How a potential on C7 polarizes the rest of thiazolo[5,4-d]thiazole

Thiazolo[5,4-d]thiazole, C₄H₂N₂S₂, has the SMILES c1nc2scnc2s1, whose order numbers its heavy atoms. It is held planar, with these (y, z) in Å and their images under (y, z) → (−y, −z): C1 (−0.23, 2.16), N2 (−1.23, 1.31), C3 (−0.69, 0.05), S4 (−1.36, −1.51). Hydrogens lie on the outer bisectors, with C–H = 1.09 Å. Ĥ is the Coulomb Hamiltonian of 10 π electrons (62 more are frozen) in 8 orbitals: π₁² π₂² π₃² π₄² π₅² of Hartree–Fock (RHF) in cc-pVDZ, and the 3 virtual π combinations closest to the STO-3G space. Its rounded integrals define a finite-basis problem, not the continuum one. Energies are in Eh, with totals counted from E(RHF) = −1056.576 Eh. The Fock levels are π₁ −0.616 (20% each on C3 and C7), π₂ −0.520 (20% each on C1 and C5), π₃ −0.441 (30% each on S4 and S8), π₄ −0.364 (31% each on S4 and S8), π₅ −0.325 (25% each on C3 and C7), π₆ 0.164 (25% each on C1 and C5), π₇ 0.254 (21% each on C1 and C5) and π₈ 0.332 (30% each on C3 and C7). Percentages are uncertified weights of orbitals on atoms and, below, of vectors in excitations i → a of the RHF determinant (only the largest are listed).

ψ is the lowest of 600 ¹Ag states (in C₂h), with energy E₀. Let O_b be the number of π electrons on atom b, in Löwdin-orthogonalized projections of the valence STO-3G functions. Adding −εO_a to Ĥ, where a is C7, changes ⟨O_b⟩ by εR_b to first order. Bound R_b, first when b is N6. Bounds are rounded outwards. Widths are taken from the printed bounds; other table entries, intermediate steps and diagnostics use unrounded values.

As an exception, the self-response's ratio to the uncoupled one comes from the printed numbers. Its range is rounded outwards.

R_b = 2⟨f|K⁻¹|g⟩, where K = Ĥ − E₀, and f and g are the parts of O_aψ and O_bψ orthogonal to ψ. An untimed diagonalization, then verified, supplies ψ and the gap in K ⪰ Δ for each symmetry in which f has a part:
symmetry | states | lowest state | Δ | f consists of | ‖f‖ | ‖g‖ | ⟨f, g⟩
¹Ag | 599 | 45% π₅ → π₇ | 0.300 | 45% π₃ → π₈ and 15% π₃ → π₆ | 0.3088 | 0.417 | −0.0457
¹Bu | 576 | 44% π₄ → π₆ | 0.287 | 37% π₅ → π₈ and 32% π₁ → π₈ | 0.536 | 0.416 | −0.0531

For any x and y, with residuals r = f − Kx and s = g − Ky, J = ⟨f, y⟩ + ⟨x, s⟩ is off by ⟨r|K⁻¹|s⟩. As ‖2K⁻¹ − 1/Δ‖ ≤ 1/Δ, R_b lies in 2J + (⟨r, s⟩ ± ‖r‖‖s‖)/Δ, summed over symmetries (Barnsley–Robinson). With x = y = 0 this is (−0.04574 ± 0.3088×0.4170)/0.300 + (−0.05314 ± 0.5360×0.4160)/0.287 ≈ [−1.55, 0.87]. Taking x = f/ω, with f's mean excitation energy ω = 0.529 and 0.537, and y likewise, gives −0.3169 + (−0.0005989 ± 0.06344×0.08379)/0.300 + (−0.007907 ± 0.1443×0.07935)/0.287 ≈ [−0.41, −0.28]. Later rows make J stationary in larger spaces: the span of O_cψ over all atoms c, or excitations of the determinant. Widths are relative to the uncertified R_b = −0.351.
x and y | dimension | ms | 2J | centre shift | ± | R_b | relative width | R_a
x = y = 0 | 0 | 5 | 0 | −0.338 | 1.206 | [−1.55, 0.87] | 689% | [0.00, 2.64]
x ∝ f, y ∝ g | 2 | 6 | −0.317 | −0.03 | 0.058 | [−0.41, −0.28] | 37% | [1.43, 1.61]
span of all O_cψ | 7 | 6 | −0.318 | −0.028 | 0.052 | [−0.40, −0.29] | 31% | [1.44, 1.61]
singles | 15 | 8 | −0.328 | −0.055 | 0.486 | [−0.87, 0.11] | 279% | [1.23, 2.34]
up to doubles | 135 | 9 | −0.33 | −0.053 | 0.393 | [−0.78, 0.01] | 225% | [1.32, 2.21]
up to triples | 465 | 11 | −0.3527 | 0.0045 | 0.0366 | [−0.385, −0.311] | 21% | [1.516, 1.599]
up to quadruples | 900 | 20 | −0.3515 | 0.0014 | 0.0137 | [−0.364, −0.336] | 8.0% | [1.525, 1.558]
up to quintuples | 1125 | 30 | −0.351128 | 0.000159 | 0.000418 | [−0.35139, −0.35055] | 0.24% | [1.52955, 1.53047]

2J is no bound off the diagonal: it is too high in the row 'x ∝ f, y ∝ g' and too low in 'up to triples'. The 7 vectors made from the correlated ψ give an interval 7.2 times narrower than the 135 excitations of the determinant.

For all atoms, beside the uncertified sum over uncoupled RHF orbitals:
b | bonds from C7 | ⟨f, g⟩ | uncoupled | x ∝ f, y ∝ g | span of all O_cψ | up to quintuples | first of all the trial spaces to fix the sign
C7 | 0 | 0.3826 | 1.389 | [1.43, 1.61] | [1.44, 1.61] | [1.52955, 1.53047] | x ∝ f, y ∝ g
C3 | 1 | −0.1920 | −0.723 | [−0.86, −0.68] | [−0.86, −0.69] | [−0.78043, −0.77950] | x ∝ f, y ∝ g
N6 | 1 | −0.0989 | −0.211 | [−0.41, −0.28] | [−0.40, −0.29] | [−0.35139, −0.35055] | x ∝ f, y ∝ g
S8 | 1 | −0.0761 | −0.155 | [−0.41, −0.26] | [−0.40, −0.27] | [−0.3377, −0.3360] | x ∝ f, y ∝ g
C1 | 2 | −0.0195 | −0.218 | [−0.26, −0.10] | [−0.25, −0.12] | [−0.19341, −0.19252] | x ∝ f, y ∝ g
N2 | 2 | 0.0074 | 0.001 | [0.03, 0.15] | [0.04, 0.15] | [0.09908, 0.09993] | x ∝ f, y ∝ g
S4 | 2 | −0.0062 | −0.091 | [−0.11, 0.04] | [−0.10, 0.03] | [−0.0311, −0.0295] | up to quadruples
C5 | 2 | 0.0026 | 0.006 | [−0.03, 0.13] | [−0.01, 0.12] | [0.06106, 0.06196] | up to triples

Alternation of the sign with the number of bonds provably fails at C1 and S4. By the best bounds on R_a, the self-response is 1.10 to 1.11 times the uncoupled one.